A sum of squares for a compass model on an infinite zigzag ladder

Each site has a spin ½ with Pauli matrices X, Y, Z, and a string is a product of these. H is the sum of h over all shifts of the site numbers by multiples of 2. Enclose the ground-state energy per cell, e₀, for
  (a) h = 3Y₁Y₂ − Z₁Z₃ − X₂X₃ − 2Z₂Z₄
  (b) h = 3Z₁Z₂ + X₁X₃ + Y₂Y₃ + X₂X₄

Bounds are rounded outwards (lower ones down, upper ones up). Unless stated otherwise, percentages come from the rounded numbers as printed.

(a) Giving each term its own lowest eigenvalue, e₀ ≥ −7. The aim is to write the energy as a constant plus squares A†A, whose means cannot be negative. H is unchanged by shifts. Average the ground state over them, and write ≃ between operators that then have equal means. In A†A, two strings with real coefficients leave a cross term only if they commute, and a relative factor i reverses that. Take
  A₁ = 9 − 2Z₂Z₄ + 5Y₃Y₄ − 2Z₃Z₅ − 2X₄X₅ − 2Z₄Z₆ + Y₅Y₆
    A₁² = 123 − 36Z₂Z₄ + 90Y₃Y₄ − 36Z₃Z₅ − 36X₄X₅ − 36Z₄Z₆ + 18Y₅Y₆ + 8Z₂Z₃Z₄Z₅ + 8Z₂Z₆ − 4Z₂Z₄Y₅Y₆ + 10Y₃Y₄Y₅Y₆ + 8Z₃Z₄Z₅Z₆ ≃ 123 − 72Z₂Z₄ + 108Y₁Y₂ − 36Z₁Z₃ − 36X₂X₃ + 8Z₂Z₃Z₄Z₅ + 8Z₂Z₆ − 4Z₂Z₄Y₅Y₆ + 10Y₁Y₂Y₃Y₄ + 8Z₁Z₂Z₃Z₄
  A₂ = 2 + iZ₄Y₅X₆ − 2Z₂Z₆
    A₂†A₂ = 9 − 8Z₂Z₆ + 4Z₂Z₄Y₅Y₆
  A₃ = 4Z₂Y₃X₄ − 5X₃Y₄Z₅ + 5Z₃X₅Y₆
    A₃² = 66 − 40Z₂Z₃Z₄Z₅ − 50Y₃Y₄Y₅Y₆ ≃ 66 − 40Z₂Z₃Z₄Z₅ − 50Y₁Y₂Y₃Y₄
Let W = 5A₁² + 5A₂†A₂ + A₃², and compare it with the energy term by term:
operator | coefficient in W | in 180h
Y₁Y₂ | 5·108 = 540 | 540
Z₁Z₃ | 5·(−36) = −180 | −180
X₂X₃ | 5·(−36) = −180 | −180
Z₂Z₄ | 5·(−72) = −360 | −360
Z₂Z₃Z₄Z₅ | 5·8 − 40 = 0 | 0
Z₂Z₆ | 5·8 + 5·(−8) = 0 | 0
Z₂Z₄Y₅Y₆ | 5·(−4) + 5·4 = 0 | 0
Y₁Y₂Y₃Y₄ | 5·10 − 50 = 0 | 0
Z₁Z₂Z₃Z₄ | 5·8 = 40 | 0
1 | 5·123 + 5·9 + 66 = 726 | 0
So 180h ≃ W − 726 − 40Z₁Z₂Z₃Z₄. As ⟨W⟩ ≥ 0 and no string's mean exceeds 1 in size, e₀ ≥ (−726 − 40)/180 = −383/90 ≥ −4.2556.

For an upper bound, take the state (unnormalized, with Z = 1 on ↑), repeated every two sites:
  |↑↓⟩ − 4|↓↑⟩ on sites 1 and 2, with ⟨X₁⟩ = ⟨X₂⟩ = 0, ⟨Z₁⟩ = −15/17, ⟨Z₂⟩ = 15/17, ⟨Y₁Y₂⟩ = −8/17
A term's mean is the product of its parts' means in the blocks. This gives ⟨h⟩ = 3·(−8/17) − (−15/17)·(−15/17) − 2·(15/17)·(15/17) = −1083/289 ≤ −3.7474.

Hence −4.2556 ≤ e₀ ≤ −3.7474, a gap of 14% of the trial energy's depth below the spectrum's mean (at 0). A ring of 12 sites gives −3.931 (uncertified). Of the unrounded lower bound's slack in that ring, in shares rounded to add up, the squares in turn hold 46%, 27%, 26%, and the leftover terms 1%.

(b) Term by term, e₀ ≥ −6. Average as before. Take
  A₁ = 4Z₃Z₄ − 3Z₅Z₆ − iY₂X₃Z₄ + 2iX₂Z₃Y₄ + X₁X₅
    A₁†A₁ = 31 − 24Z₃Z₄Z₅Z₆ + 8Y₂Y₃ + 16X₂X₄ + 8X₁Z₃Z₄X₅ ≃ 31 − 24Z₁Z₂Z₃Z₄ + 8Y₂Y₃ + 16X₂X₄ + 8X₁Z₃Z₄X₅
  A₂ = 4 + Y₂Y₃ + 4Z₃Z₄ + 2X₃X₅ + 2iX₁Y₃Z₄
    A₂†A₂ = 41 + 8Y₂Y₃ + 32Z₃Z₄ + 16X₃X₅ + 16X₁X₃ − 8X₁Z₃Z₄X₅ ≃ 41 + 8Y₂Y₃ + 32Z₁Z₂ + 32X₁X₃ − 8X₁Z₃Z₄X₅
  A₃ = 8 + 4Z₁Z₂ + X₁X₃ + 2Y₂Y₃ + 2X₂X₄ + 3Z₃Z₄
    A₃² = 98 + 64Z₁Z₂ + 16X₁X₃ + 32Y₂Y₃ + 32X₂X₄ + 48Z₃Z₄ + 24Z₁Z₂Z₃Z₄ + 4X₁X₂X₃X₄ ≃ 98 + 112Z₁Z₂ + 16X₁X₃ + 32Y₂Y₃ + 32X₂X₄ + 24Z₁Z₂Z₃Z₄ + 4X₁X₂X₃X₄
Let W = A₁†A₁ + A₂†A₂ + A₃²:
operator | in W | in 48h
Z₁Z₂ | 32 + 112 = 144 | 144
X₁X₃ | 32 + 16 = 48 | 48
Y₂Y₃ | 8 + 8 + 32 = 48 | 48
X₂X₄ | 16 + 32 = 48 | 48
Z₁Z₂Z₃Z₄ | −24 + 24 = 0 | 0
X₁Z₃Z₄X₅ | 8 − 8 = 0 | 0
X₁X₂X₃X₄ | 4 | 0
1 | 31 + 41 + 98 = 170 | 0
So 48h ≃ W − 170 − 4X₁X₂X₃X₄. Thus e₀ ≥ (−170 − 4)/48 = −29/8 = −3.625.

For an upper bound, take these blocks side by side, repeated every four sites:
  2|↑↑⟩ − 5|↑↓⟩ − 5|↓↑⟩ + 2|↓↓⟩ on sites 1 and 2, with ⟨X₁⟩ = ⟨X₂⟩ = −20/29, ⟨Y₁⟩ = ⟨Y₂⟩ = 0, ⟨Z₁Z₂⟩ = −21/29
  2|↑↑⟩ + 5|↑↓⟩ + 5|↓↑⟩ + 2|↓↓⟩ on sites 3 and 4, with ⟨X₃⟩ = ⟨X₄⟩ = 20/29, ⟨Y₃⟩ = ⟨Y₄⟩ = 0, ⟨Z₃Z₄⟩ = −21/29
The terms of h and of its shift by 2 give e₀ ≤ [3·(−21/29) + (−20/29)·(20/29) + (−20/29)·(20/29) + 3·(−21/29) + (20/29)·(−20/29) + (20/29)·(−20/29)]/2 = −2627/841 ≤ −3.1236.

Hence −3.625 ≤ e₀ ≤ −3.1236, a gap of 16% of the trial energy's depth below the spectrum's mean (at 0). A ring of 12 sites gives −3.428. The squares hold 33%, 18%, 48%, and the leftover terms 1%.